The 2sσ level of NaH¹¹⁺ at R = 0.25 bohr

An electron in ℝ³ has H = −½Δ − 11/r_A − 1/r_B in atomic units, with A and B fixed 0.25 apart. In ξ = (r_A+r_B)/0.25 and η = (r_B−r_A)/0.25, 2sσ has axial angular momentum m = 0, one node in ξ and no node in η. We enclose the 2sσ eigenvalue E.

Bounds are rounded outwards (lower ones down, upper ones up). Gaps and percentages come from the printed numbers, unless stated otherwise.

At R = 0 the level is the 2s state of charge 12, at −18. At large R, 2sσ becomes A's n = 2 parabolic state with n₁ = 1, n₂ = 0, at −121/8.

With E = −32p², 2r_Ar_B(H−E) splits into
X = −∂(ξ²−1)∂ + p²(ξ²−1) − 3ξ on ξ > 1 and Y = −∂(1−η²)∂ + p²(1−η²) − 2.5η on |η| < 1.
Let α be X's second eigenvalue, and β Y's lowest. Both grow with p, and they cancel at the p of 2sσ. So any p and λ with α ≥ λ ≥ −β prove E ≥ −32p², and the reverse inequalities prove the reverse.

For a lower bound take p = 0.73 and λ = 0.55, and put ν = 3/2p = 150/73 and x = 1.46(ξ−1). Expand in Laguerre functions, f = e^(−x/2) Σ cₖLₖ(x). X is the diagonal 2.92(k+1/2) − ν(ν−1) − 3, plus D†D with D = x d/dx + x/2 − 77/73. D†D is a sum of squares that link neighbouring k. Dropping the squares that reach k ≥ 3 can only lower X − 0.55. It leaves a diagonal tail ≥ 4.50 and this form, exact in the proof and rounded here:
−4.257c₀² − 1.337c₁² + 1.583c₂² + (1.055c₀ + c₁)² + (0.05479c₁ + 2c₂)².
Gaussian elimination, here and below on the exact form, gives the pivots −3.14 (c₀), 0.0194 (c₁), 4.96 (c₂). Each negative one counts an eigenvalue under λ, and with one negative pivot, α ≥ 0.55.

On series Σ (2l+1)uₗPₗ(η) of Legendre polynomials, Y + 0.55 has the form Σ [(2l+1)(l²+l−1.95)uₗ² + 2.5(l+1)(uₗ−uₗ₊₁)² + 0.5329(l+1)(l+2)(uₗ−uₗ₊₂)²/(2l+3)]. Dropping the squares that reach l ≥ 4 leaves a tail ≥ 18.05 and this symmetric 4×4 band matrix:
l | diagonal | to l+1 | to l+2 | pivot
0 | 0.9053 | −2.5 | −0.3553 | 0.905
1 | 8.289 | −5 | −0.6395 | 1.39
2 | 33.11 | −7.5 | – | 7.14
3 | 78.49 | – | – | 63.5
With no negative pivot, β ≥ −0.55 and E ≥ −32(0.73)² ≥ −17.06.

For an upper bound keep every square, but set the coefficients with k ≥ 3 or l ≥ 4 to zero, which can only raise α and β. At p = 0.725, λ = 0.52 and ν = 60/29, X − 0.52 gives
−4.282c₀² − 1.382c₁² + 1.518c₂² + (1.069c₀ + c₁)² + (0.06897c₁ + 2c₂)² + (−0.9310c₂)²,
with pivots −3.14 (c₀), −0.0129 (c₁), 7.86 (c₂), so α < 0.52. Y + 0.52 gives Σ [(2l+1)(l²+l−1.98)uₗ² + 2.5(l+1)(uₗ−uₗ₊₁)² + 0.525625(l+1)(l+2)(uₗ−uₗ₊₂)²/(2l+3)], which is about −0.59 at (u₀, u₁, u₂, u₃) = (14, 5, 1, 0). So β < −0.52 and E < −16.82.

Keeping N Laguerre and L Legendre terms, and tuning p, gives these bounds on E. The spreads are the distances between the two bounds on α, and on β, at the true p.
N | L | α spread | β spread | lower | upper | gap/(−E) | time
0 | 0 | – | – | −33.9 | none | – | 5 ms
3 | 2 | 0.0004 | 0.9 | −20.1 | −16.5 | 21% | 9 ms
3 | 4 | 0.0004 | 0.003 | −16.917 | −16.903 | 0.083% | 7 ms
3 | 6 | 0.0004 | 6×10⁻⁷ | −16.9053 | −16.9039 | 0.0083% | 8 ms
4 | 6 | 5×10⁻⁵ | 6×10⁻⁷ | −16.90481 | −16.90460 | 0.0012% | 8 ms
5 | 6 | 1×10⁻⁵ | 6×10⁻⁷ | −16.904729 | −16.904688 | 0.00024% | 7 ms
6 | 6 | 2×10⁻⁶ | 6×10⁻⁷ | −16.904715 | −16.904703 | 7.1×10⁻⁵% | 7 ms
8 | 8 | 2×10⁻⁷ | 2×10⁻¹¹ | −16.90470855 | −16.90470793 | 3.7×10⁻⁶% | 9 ms
The first row, with no squares, solves 6p + 1.5/p − 2.25/p² = 5.5. With long cuts but one whole group of squares omitted, the bound is −23.7 without 2.5(1−η) (40% too low), −21.8 without D†D (29% too low) and −18.1 without p²(1−η²) (7.1% too low).

Uncertified, the eigenfunctions of X and Y for 2sσ have ⟨ξ⟩ = 2.557, ⟨ξ²⟩ = 9.268, ⟨η⟩ = 0.564 and ⟨η²⟩ = 0.470. So ⟨1/r_A⟩ = 8(2.557 + 0.564)/(9.268 − 0.470) = 2.84, ⟨1/r_B⟩ = 8(2.557 − 0.564)/(9.268 − 0.470) = 1.81. Their unrounded values give ⟨−½Δ⟩ = 16.1 and, by the virial theorem, dE/dR = 3.1.

Stretching NaH¹¹⁺ in 2sσ, cuts that reach a gap of 0.01% before rounding give:
R | p | N | L | E
0.12 | 0.35 | 3 | 4 | [−17.423, −17.421]
0.25 | 0.73 | 3 | 5 | [−16.906, −16.903]
0.4 | 1.2 | 3 | 6 | [−16.541, −16.539]
0.6 | 1.7 | 3 | 7 | [−16.237, −16.235]
1 | 2.8 | 3 | 8 | [−15.900, −15.899]
2 | 5.6 | 3 | 10 | [−15.564, −15.562]